Order of two Bloch levels at M in a hexagonal lattice with plane group p6

A particle in the infinite continuum has H = −∇² + V, with

V = −0.3 C₁ + 0.3 C₂ + 0.2 C₃ + 0.2 C₄
C₁ = cos x + cos y + cos(x − y)
C₂ = cos(2x − y) + cos(x − 2y) + cos(x + y)
C₃ = cos 2x + cos 2y + cos(2x − 2y)
C₄ = cos(3x − 2y) + cos(2x + y) + cos(x − 3y)

The coordinates are the phases bᵢ·r of the cell's reciprocal basis, so ∇² = ∂x² + ∂x∂y + ∂y², with energies in units of ħ²b₁²/2m. Reciprocal vectors G = (h, j) have integer entries, and |G|² = h² + hj + j².

At Bloch vector k = (1/2, 0), sector A is odd under (x, y) → (−x, −y). Sector B is even under (−x, −y). Bound their lowest levels, E_A and E_B, and Δ = E_B − E_A.

Bounds are rounded outwards (lower ones down, upper ones up). Percentages and bounds on Δ come from the printed numbers.

Term by term V ≥ −(0.3×3 + 0.3×3 + 0.2×3 + 0.2×3) = −3, and subdividing the cell proves V ≥ v = −1.09.

Sector A has symmetrized waves of kinetic energy 0.25, 0.75, 1.75, …, of which 22 are needed.

function | kinetic energy t | mean square
f₁ = sin(x/2) | 0.25 | 1/2
f₂ = sin(x/2 − y) | 0.75 | 1/2
f₃ = sin(3x/2 − y) | 1.75 | 1/2
f₄ = sin(x/2 + y) | 1.75 | 1/2
f₅ = sin(3x/2) | 2.25 | 1/2
f₆ = sin(3x/2 − 2y) | 3.25 | 1/2
f₇ = sin(x/2 − 2y) | 3.25 | 1/2
f₈ = sin(5x/2 − y) | 4.75 | 1/2
f₉ = sin(3x/2 + y) | 4.75 | 1/2
f₁₀ = sin(5x/2 − 2y) | 5.25 | 1/2
f₁₁ = sin(x/2 + 2y) | 5.25 | 1/2
f₁₂ = sin(5x/2) | 6.25 | 1/2
f₁₃ = sin(3x/2 − 3y) | 6.75 | 1/2
f₁₄ = sin(5x/2 − 3y) | 7.75 | 1/2
f₁₅ = sin(x/2 − 3y) | 7.75 | 1/2
f₁₆ = sin(7x/2 − 2y) | 9.25 | 1/2
f₁₇ = sin(7x/2 − y) | 9.75 | 1/2
f₁₈ = sin(5x/2 + y) | 9.75 | 1/2
f₁₉ = sin(7x/2 − 3y) | 10.75 | 1/2
f₂₀ = sin(7x/2) | 12.25 | 1/2
f₂₁ = sin(5x/2 − 4y) | 12.25 | 1/2
f₂₂ = sin(9x/2 − 3y) | 15.75 | 1/2

C₁f₁ = −(1/2) f₁ + (1/2) f₃ + (1/2) f₄ + (1/2) f₅
C₂f₁ = −(1/2) f₃ − (1/2) f₄ + (1/2) f₆ − (1/2) f₇ + (1/2) f₈ + (1/2) f₉
C₃f₁ = −(1/2) f₅ − (1/2) f₆ + (1/2) f₇ + (1/2) f₁₀ + (1/2) f₁₁ + (1/2) f₁₂
C₄f₁ = −(1/2) f₉ − (1/2) f₁₀ + (1/2) f₁₃ − (1/2) f₁₅ + (1/2) f₁₆ + (1/2) f₁₈
Vf₁ = 0.15 f₁ − 0.3 f₃ − 0.3 f₄ − 0.25 f₅ + 0.05 f₆ − 0.05 f₇ + 0.15 f₈ + 0.05 f₉ + 0.1 f₁₁ + 0.1 f₁₂ + 0.1 f₁₃ − 0.1 f₁₅ + 0.1 f₁₆ + 0.1 f₁₈
C₁f₃ = (1/2) f₁ + (1/2) f₂ + (1/2) f₅ + (1/2) f₆ + (1/2) f₈ + (1/2) f₁₀
C₂f₃ = −(1/2) f₁ + (1/2) f₄ + (1/2) f₇ + (1/2) f₁₂ + (1/2) f₁₄ + (1/2) f₁₆
C₃f₃ = −(1/2) f₂ − (1/2) f₄ + (1/2) f₉ + (1/2) f₁₃ + (1/2) f₁₇ + (1/2) f₁₉
C₄f₃ = −(1/2) f₃ + (1/2) f₂₀ + (1/2) f₂₁ + (1/2) f₂₂
Vf₃ = −0.3 f₁ − 0.25 f₂ − 0.1 f₃ + 0.05 f₄ − 0.15 f₅ − 0.15 f₆ + 0.15 f₇ − 0.15 f₈ + 0.1 f₉ − 0.15 f₁₀ + 0.15 f₁₂ + 0.1 f₁₃ + 0.15 f₁₄ + 0.15 f₁₆ + 0.1 f₁₇ + 0.1 f₁₉ + 0.1 f₂₀ + 0.1 f₂₁ + 0.1 f₂₂

So f₁ has energy θ = 0.25 + 0.15 = 0.4, and squared couplings (after normalization) w₃ = 0.3² = 0.09, w₄ = 0.3² = 0.09, w₅ = 0.25² = 0.0625, w₆ = 0.05² = 0.0025, w₇ = 0.05² = 0.0025, w₈ = 0.15² = 0.0225, w₉ = 0.05² = 0.0025, w₁₁ = 0.1² = 0.01, w₁₂ = 0.1² = 0.01, w₁₃ = 0.1² = 0.01, w₁₅ = 0.1² = 0.01, w₁₆ = 0.1² = 0.01 and w₁₈ = 0.1² = 0.01. Orthogonal to f₁ and f₃, H ≥ t + v ≥ 0.75 − 1.09 = −0.34. So E = −0.375 is a lower bound if the Schur complement of H − E on f₁ and f₃ is nonnegative. Each other function lowers that by at most the product of its couplings over t + v − E, which leaves 1/2 × [[a, b], [b, c]], with
a = 0.775 − 0.09/1.035 − 0.0625/1.535 − 0.005/2.535 − 0.025/4.035 − 0.01/4.535 − 0.01/5.535 − 0.01/6.035 − 0.01/7.035 − 0.01/8.535 − 0.01/9.035 ≥ 0.6297
c = 2.025 − 0.0625/0.035 − 0.0025/1.035 − 0.0225/1.535 − 0.045/2.535 − 0.0325/4.035 − 0.0225/4.535 − 0.0225/5.535 − 0.01/6.035 − 0.0225/7.035 − 0.0225/8.535 − 0.01/9.035 − 0.01/10.035 − 0.02/11.535 − 0.01/15.035 ≥ 0.1753
|b| = |−0.3 + 0.015/1.035 − 0.0375/1.535 + 0.015/2.535 + 0.0175/4.035 − 0.015/5.535 − 0.01/6.035 − 0.015/8.535| ≤ 0.3059
As a > 0 and ac ≥ b², E_A ≥ −0.375. From above, f₁ + u f₃ has energy (0.4 − 0.6 u + 1.65 u²)/(1 + u²), and u = 0.23 gives E_A ≤ 0.332.

Sector B starts at t = 0.25, 0.75, 1.75, …, of which 20 are needed.

function | t | mean square
g₁ = cos(x/2) | 0.25 | 1/2
g₂ = cos(x/2 − y) | 0.75 | 1/2
g₃ = cos(3x/2 − y) | 1.75 | 1/2
g₄ = cos(x/2 + y) | 1.75 | 1/2
g₅ = cos(3x/2) | 2.25 | 1/2
g₆ = cos(3x/2 − 2y) | 3.25 | 1/2
g₇ = cos(x/2 − 2y) | 3.25 | 1/2
g₈ = cos(5x/2 − y) | 4.75 | 1/2
g₉ = cos(3x/2 + y) | 4.75 | 1/2
g₁₀ = cos(5x/2 − 2y) | 5.25 | 1/2
g₁₁ = cos(x/2 + 2y) | 5.25 | 1/2
g₁₂ = cos(5x/2) | 6.25 | 1/2
g₁₃ = cos(3x/2 − 3y) | 6.75 | 1/2
g₁₄ = cos(5x/2 − 3y) | 7.75 | 1/2
g₁₅ = cos(x/2 − 3y) | 7.75 | 1/2
g₁₆ = cos(7x/2 − 2y) | 9.25 | 1/2
g₁₇ = cos(3x/2 + 2y) | 9.25 | 1/2
g₁₈ = cos(5x/2 + y) | 9.75 | 1/2
g₁₉ = cos(7x/2 − 3y) | 10.75 | 1/2
g₂₀ = cos(3x/2 − 4y) | 12.25 | 1/2

C₁g₁ = (1/2) g₁ + g₂ + (1/2) g₃ + (1/2) g₄ + (1/2) g₅
C₂g₁ = (1/2) g₃ + (1/2) g₄ + (1/2) g₆ + (1/2) g₇ + (1/2) g₈ + (1/2) g₉
C₃g₁ = (1/2) g₅ + (1/2) g₆ + (1/2) g₇ + (1/2) g₁₀ + (1/2) g₁₁ + (1/2) g₁₂
C₄g₁ = (1/2) g₉ + (1/2) g₁₀ + (1/2) g₁₃ + (1/2) g₁₅ + (1/2) g₁₆ + (1/2) g₁₈
Vg₁ = −0.15 g₁ − 0.3 g₂ − 0.05 g₅ + 0.25 g₆ + 0.25 g₇ + 0.15 g₈ + 0.25 g₉ + 0.2 g₁₀ + 0.1 g₁₁ + 0.1 g₁₂ + 0.1 g₁₃ + 0.1 g₁₅ + 0.1 g₁₆ + 0.1 g₁₈
C₁g₂ = g₁ + (1/2) g₃ + (1/2) g₄ + (1/2) g₆ + (1/2) g₇
C₂g₂ = (1/2) g₂ + g₅ + (1/2) g₁₀ + (1/2) g₁₁ + (1/2) g₁₃
C₃g₂ = (1/2) g₃ + (1/2) g₄ + (1/2) g₈ + (1/2) g₉ + (1/2) g₁₄ + (1/2) g₁₅
C₄g₂ = (1/2) g₇ + (1/2) g₈ + (1/2) g₁₂ + (1/2) g₁₇ + (1/2) g₁₉ + (1/2) g₂₀
Vg₂ = −0.3 g₁ + 0.15 g₂ − 0.05 g₃ − 0.05 g₄ + 0.3 g₅ − 0.15 g₆ − 0.05 g₇ + 0.2 g₈ + 0.1 g₉ + 0.15 g₁₀ + 0.15 g₁₁ + 0.1 g₁₂ + 0.15 g₁₃ + 0.1 g₁₄ + 0.1 g₁₅ + 0.1 g₁₇ + 0.1 g₁₉ + 0.1 g₂₀

Here θ = 0.25 − 0.15 = 0.1, and w₂ = 0.3² = 0.09, w₅ = 0.05² = 0.0025, w₆ = 0.25² = 0.0625, w₇ = 0.25² = 0.0625, w₈ = 0.15² = 0.0225, w₉ = 0.25² = 0.0625, w₁₀ = 0.2² = 0.04, w₁₁ = 0.1² = 0.01, w₁₂ = 0.1² = 0.01, w₁₃ = 0.1² = 0.01, w₁₅ = 0.1² = 0.01, w₁₆ = 0.1² = 0.01 and w₁₈ = 0.1² = 0.01. Keeping g₁ and g₂, with E = −0.101 below 1.75 − 1.09:
a = 0.201 − 0.0025/1.261 − 0.125/2.261 − 0.085/3.761 − 0.05/4.261 − 0.01/5.261 − 0.01/5.761 − 0.01/6.761 − 0.01/8.261 − 0.01/8.761 ≥ 0.1019
c = 1.001 − 0.005/0.761 − 0.09/1.261 − 0.025/2.261 − 0.05/3.761 − 0.045/4.261 − 0.01/5.261 − 0.0225/5.761 − 0.02/6.761 − 0.01/8.261 − 0.01/9.761 − 0.01/11.261 ≥ 0.8762
|b| = |−0.3 + 0.015/1.261 + 0.05/2.261 − 0.055/3.761 − 0.045/4.261 − 0.01/5.261 − 0.015/5.761 − 0.01/6.761| ≤ 0.2972
As a > 0 and ac ≥ b², E_B ≥ −0.101. From above, g₁ + u g₂ has energy (0.1 − 0.6 u + 0.9 u²)/(1 + u²), and u = 0.33 gives E_B ≤ 0.001.

So far −0.433 ≤ Δ ≤ 0.376, which leaves the order open. Now let P project on a sector's n functions of least kinetic energy, listed above or not. Ritz's upper bound ignores the rest. Schur's lower bound keeps the couplings to them, but lowers V to −1.09 among them. Aronszajn's lowers W = V + 1.09 ≥ 0 to WP(PWP)⁻¹PW, and also bounds the second level, which Temple's inequality needs.

sector | n | Ritz (upper) | Schur | Aronszajn | Temple | (upper − best lower)/splitting | time
A | 1 | 0.40 | −0.35 | −0.35 | no bound | 263% | 3 ms
A | 4 | 0.28 | 0.15 | 0.17 | −1.16 | 39% | 3 ms
A | 9 | 0.225 | 0.208 | 0.209 | −0.259 | 5.6% | 4 ms
A | 21 | 0.21121 | 0.21089 | 0.21089 | 0.19377 | 0.11% | 4 ms
A | 48 | 0.21091874 | 0.21091811 | 0.21091812 | 0.21084039 | 0.00022% | 9 ms
B | 1 | 0.10 | −0.52 | −0.43 | −5.57 | 186% | 3 ms
B | 4 | 0.000 | −0.100 | −0.089 | −0.465 | 31% | 4 ms
B | 9 | −0.048 | −0.080 | −0.078 | −0.221 | 11% | 4 ms
B | 21 | −0.07348 | −0.07376 | −0.07376 | −0.07755 | 0.098% | 5 ms
B | 48 | −0.07373718 | −0.07373756 | −0.07373756 | −0.07374869 | 0.00013% | 9 ms

Hence −0.28465630 ≤ Δ ≤ −0.28465530, and B is lower. Among all the levels at this k (uncertified), E_A is band 2 and E_B is band 1.

First-order perturbation theory gives Δ = −0.3. Second order gives 0.4 − 0.18/1.5 − 0.0625/2 − 0.005/3 − 0.025/4.5 − 0.01/5 − 0.01/6 − 0.01/6.5 − 0.01/7.5 − 0.01/9 − 0.01/9.5 ≈ 0.2328 for A, which is provably too high, by about 7.7% of |Δ|. For B it gives 0.1 − 0.09/0.5 − 0.0025/2 − 0.125/3 − 0.085/4.5 − 0.05/5 − 0.01/6 − 0.01/6.5 − 0.01/7.5 − 0.01/9 − 0.01/9.5 ≈ −0.1585, which is provably too low, by about 30% of |Δ|.

Against E_A ≈ 0.21092, at n = 9 the Ritz value, 0.22437, is 0.01345 too high and the Schur bound, 0.20841, is 0.00251 too low. The omitted part of the state has mean kinetic energy 7.4 and mean potential 0.01 (uncertified), where the bound assumes −1.09. Giving every omitted function the least of their kinetic energies, 5.25, makes the Schur bound 0.19839, which multiplies its error by 5.0. Using the floor −3 instead makes the Schur bound 0.20045, which multiplies its error by 4.2.